A stack of five layers of electrons and holes

Fermions with the Coulomb interaction fill parallel planes, each with density 1/(πr_s²) and a neutralizing background in that plane, with no tunnelling. In Hartree units, we bound the ground-state energy per particle, ε, for d = 0.4, 1.5 and 2.

Layer | Height z | Charge | r_s | Flavours | Principal masses
1 | 0 | −1 | 0.8 | 1 | 1, 4
2 | d | 1 | 2 | 6 | 1
3 | 2d | 1 | 1.5 | 1 | 1, 5
4 | 3d | −1 | 2 | 2 | 1
5 | 4d | −1 | 1 | 4 | 1, 2

Bounds on ε are rounded outwards (lower ones down, upper ones up). Gaps and the trial's gain come from the printed numbers.

A layer with ν flavours has kinetic energy at least t = 1/(ν m r_s²), and its Fermi sea has the exchange energy −8/(3π√ν r_s), with m the masses' geometric mean and exchange reduced by the ellipse. From above, each layer is independently a sea, a polarized sea or a crystal (a polarized determinant of Gaussians on a triangular lattice). Let x be its share of the particles.

Layer | Share x | t | Exchange | Best state | Kinetic | Potential
1 | 225/505 | 0.7812 | −1.03 | sea | 0.7813 | −1.0300
2 | 36/505 | 0.0417 | −0.173 | polarized | 0.2500 | −0.4244
3 | 64/505 | 0.1988 | −0.544 | sea | 0.1988 | −0.5438
4 | 36/505 | 0.1250 | −0.300 | sea | 0.1250 | −0.3001
5 | 144/505 | 0.1768 | −0.421 | sea | 0.1768 | −0.4212
So Σxt = 0.4356 and ε ≤ −0.249.

From below (Onsager, Lieb–Narnhofer), smear each charge of layer i, and its background, over a ball of radius Rᵢ, and let zᵢⱼ be the layers' distances. By Newton's theorem that can only lower repulsion, and leaves attraction alone if Rᵢ + Rⱼ ≤ zᵢⱼ. The smeared energy is positive, once the self-energies 3x/(5R) are added. A sheet's potential is −2πn|z|, so unsmearing the backgrounds costs xᵢ⟨|zᵢⱼ + h − h′| − zᵢⱼ⟩/r_s,j² for each ordered pair of layers, h and h′ being heights in their balls. Within a layer that's 18xR/(35r_s²). For hollow shells 3/5 and 18/35 become 1/2 and 2/3.

d = 0.4 | 1 | 2 | 3 | 4 | 5
R | 0.281 | 0.119 | 0.216 | 0.184 | 0.584
R/r_s | 0.35 | 0.060 | 0.14 | 0.092 | 0.58
self-energy | 0.9513 | 0.3594 | 0.3520 | 0.2325 | 0.2930
own background | 0.1006 | 0.0011 | 0.0063 | 0.0017 | 0.0856
Opposite charges about touch for 1–2 (0.281 + 0.119 ≤ 0.4), 3–4 (0.216 + 0.184 ≤ 0.4) and 3–5 (0.216 + 0.584 ≤ 0.8). The overlap 4–5 (0.184 + 0.584 > 0.4) costs 0.0018. So ε ≥ 0.4356 − 2.1882 − 0.1953 − 0.0018, which certifies −1.950.

d = 1.5 | 1 | 2 | 3 | 4 | 5
R | 0.79 | 0.71 | 0.82 | 0.68 | 1.08
R/r_s | 0.99 | 0.36 | 0.55 | 0.34 | 1.1
self-energy | 0.3384 | 0.0602 | 0.0927 | 0.0629 | 0.1584
own background | 0.2828 | 0.0065 | 0.0238 | 0.0062 | 0.1584
Opposite charges about touch for 1–2 (0.79 + 0.71 ≤ 1.5) and 3–4 (0.82 + 0.68 ≤ 1.5). The overlaps 2–3 and 4–5 together cost less than 0.0001. So ε ≥ 0.4356 − 0.7126 − 0.4777 − 0.0001, which certifies −0.755.

d = 2 | 1 | 2 | 3 | 4 | 5
R | 0.84 | 1.16 | 1.06 | 0.94 | 1.08
R/r_s | 1.1 | 0.58 | 0.71 | 0.47 | 1.1
self-energy | 0.3182 | 0.0369 | 0.0717 | 0.0455 | 0.1584
own background | 0.3007 | 0.0106 | 0.0307 | 0.0086 | 0.1584
Opposite charges about touch for 1–2 (0.84 + 1.16 ≤ 2) and 3–4 (1.06 + 0.94 ≤ 2). The overlaps 2–3 and 4–5 together cost less than 0.0001. So ε ≥ 0.4356 − 0.6307 − 0.5090 − 0.0001, which certifies −0.705.

ε ≥ | d = 0.4 | d = 1.5 | d = 2
equal shells | −2.208 (R = 0.2) | −0.768 (R = 0.75) | −0.761 (R = 0.84)
unequal shells | −1.647 | −0.759 | −0.729
unequal balls | −1.950 | −0.755 | −0.705
best gap/0.685, the trial's gain over Σxt | 204% | 74% | 67%